Ground-state conditions on ⟨X⟩ for the transverse-field Ising ferromagnet on a modulated hyperoctagon lattice, J = (−1, −1, −0.5), h = 2

Spins 1/2 with Pauli matrices X, Y, Z sit on an infinite hyperoctagon lattice with a periodic pattern of couplings. Its 3D cell has eight sites (A1 to A8), and A8(−1,0,0) is A8 shifted by (−1,0,0) cells. Each cell's twelve bonds form three classes of equivalent bonds:
class 1, J₁ = −1: A1–A8, A2–A3, A4–A5, A6–A7 (making dimers)
class 2, J₂ = −1: A1–A2, A3–A8(−1,0,0), A4–A7(1,0,0), A5–A6 (making dimers)
class 3, J₃ = −0.5: A1–A4, A2–A5(0,−1,0), A3–A6(0,−1,1), A7–A8(−1,0,−1) (making dimers)
At these couplings classes 1 and 2 are also equivalent to each other, but only symmetries that keep each class are used.
H = Σ J ZᵢZⱼ − h Σ Xᵢ counts each bond once, with h = 2. Bound x, the mean of ⟨X⟩ over the sites, from both sides, for every periodic state that has the least energy per site, e.

Bounds and ranges are rounded outwards (lower ends down, upper ends up). Widths and percentages come from the printed numbers.

Let z₁, z₂, z₃ be the means of ⟨ZZ⟩ over each class and x that of ⟨X⟩ over the sites. Then e = −0.5 z₁ − 0.5 z₂ − 0.25 z₃ − 2x. A ground state is stationary, ⟨[H, O]⟩ = 0 for any local O. It is also stable, ⟨P†[H, P]⟩ ≥ 0, as no local operator P can lower its energy (Bratteli–Kishimoto–Robinson). Both conditions are linear in the state, so they survive averaging over symmetries.

Call A1 site 0 and its neighbours A8, A2, A4 sites 1 to 3. Then
  [H, Z₀]/2i = 2Y₀
  [H, Y₀]/2i = −2Z₀ + X₀Z₁ + X₀Z₂ + 0.5 X₀Z₃
For P = aZ₀ + ibY₀, stability reads a²(2x) + 2ab(2) + b²(2x + z₁ + z₂ + 0.5 z₃) ≥ 0 for all real a and b. So x > 0 and, since |⟨ZZ⟩| ≤ 1, the determinant gives 2x² + 2.5 x ≥ 2. That alone proves x ≥ 0.554.
Stationarity of Y₀Z₁, with equivalent strings merged, is
  x + 2⟨Y₀Y₁⟩ − 2z₁ + ⟨X₀Z₁Z₂⟩ + 0.5 ⟨X₀Z₁Z₃⟩ = 0.

Any state bounds e from above. These repeat a unit along the given cell vectors, perhaps with commuting or disjoint gates on top, so that interval arithmetic can evaluate them on the infinite lattice.
optimized unit | repeated by | e ≤
eight unentangled spins | (1,0,0) (0,1,0) (0,0,1) | −2.05 + 10⁻⁶
eight spins with 12 commuting gates exp(−iθSᶻSᶻ), one a bond, in local axes | (1,0,0) (0,1,0) (0,0,1) | −2.1312
two 12-site clusters | (1,1,−1) (1,0,1) (0,1,1) | −2.1162
two 12-site clusters joined by three 4-site and one 2-site gate | (3,0,0) (0,1,0) (0,0,1) | −2.1293

The matrix ⟨P†Q⟩ over any list of operators is positive semidefinite in every state. A ground state averaged over symmetries keeps its energy, so entries can be equated under translations and 8 point operations, and many vanish or coincide by spin symmetries and time reversal. Optimizing over the remaining entries, or moments, is a semidefinite program, whose dual certificate is verified in interval arithmetic. The list is centred on A1, with 1 included, and reach is the sum of an operator's sites' distances from the centre, in bonds. This positivity uses X, Y, Z to reach 2 (30); H's own bond strings to reach 5 (21); other Pauli strings on bonds to reach 1 (24); products of spins two steps apart to reach 2 (81). Stability uses X, Y, Z to reach 2 (30); bond strings to reach 1 (27). The equations come from those short products O of two listed operators whose commutator needs no new moment. Each row minimizes and maximizes x, and also e where no trial energy is assumed.
row | constraints | moments | equations | x | width, of the possible 2 | e | seconds for x
1 | positivity, and e at most the unentangled state's | 1096 | 0 | 0.618 to 0.998 | 19% | ≥ −2.1576 | 2
2 | positivity, and e at most the best trial state's | 1096 | 0 | 0.771 to 0.966 | 9.8% | ≥ −2.1576 | 1
3 | positivity and stationarity, with no trial state | 1096 | 28 | −0.935 to 0.935 | 94% | −2.1575 to 2.1575 | 1
4 | row 3, and stability for P on one site | 1096 | 28 | 0.750 to 0.935 | 9.3% | −2.1575 to −2.0100 | 2
5 | row 3, and stability for sums of one-site operators | 1192 | 64 | 0.808 to 0.931 | 6.2% | −2.1541 to −2.1005 | 2
6 | row 5, with bond strings in those sums | 1360 | 136 | 0.879 to 0.930 | 2.6% | −2.1540 to −2.1394 | 3
7 | row 6 without stationarity | 1360 | 0 | 0.869 to 0.933 | 3.2% | −2.1565 to −2.1378 | 2
8 | row 6, and e at most the best trial state's | 1360 | 136 | 0.879 to 0.930 | 2.6% | ≥ −2.1540 | 3
9 | row 8 with longer lists | 3568 | 417 | 0.895 to 0.926 | 1.6% | ≥ −2.1483 | 53

Row 9 takes X, Y, Z to reach 3 (66); three-spin products to reach 2 (81) for positivity and X, Y, Z to reach 3 (66) for stability. The trial energy alone (row 2) leaves a window of 0.195, stability and stationarity alone (row 6) leave 0.051, and together (row 8) they leave 0.051. With no wavefunction at all, the conditions prove e ≤ −2.1394, which beats every trial state here.

The rows' certificates aren't printed. Row 9 gives the best lower bound on e, and row 6 the best upper one. So −2.1483 ≤ e ≤ −2.1394, which is 0.0894 to 0.0983 below the unentangled state's −2.05. Quantum Monte Carlo on 1728 sites at temperature 1/10 gives an uncertified −2.1453 ± 0.0006.
The result is 0.895 ≤ x ≤ 0.926, from row 9. The unentangled state has 0.800, which is ruled out, and the best trial state has 0.943, which is ruled out. Row 8 also bounds other symmetry-averaged means:
mean | proved range
z₁ | 0.248 to 0.330
z₂ | 0.248 to 0.330
z₃ | 0.118 to 0.240
ZZ on A1–A3 (2 steps apart) | 0.064 to 0.211
ZZ on A1–A5 (2 steps apart) | 0.010 to 0.186
ZZ on A1–A2(1,0,0) (3 steps apart) | −0.038 to 0.198

At other fields, row 6 needs no trial state to give:
h | x | e | width of e's range, relative to its lower end
0.5 | 0.202 to 0.656 | −1.3005 to −0.7718 | 41%
1 | 0.419 to 0.797 | −1.4598 to −1.2281 | 16%
1.5 | 0.664 to 0.883 | −1.7461 to −1.6775 | 3.9%
2.5 | 0.945 to 0.955 | −2.6170 to −2.6131 | 0.15%
3 | 0.965 to 0.969 | −3.0959 to −3.0944 | 0.048%
4 | 0.981 to 0.983 | −4.0711 to −4.0706 | 0.012%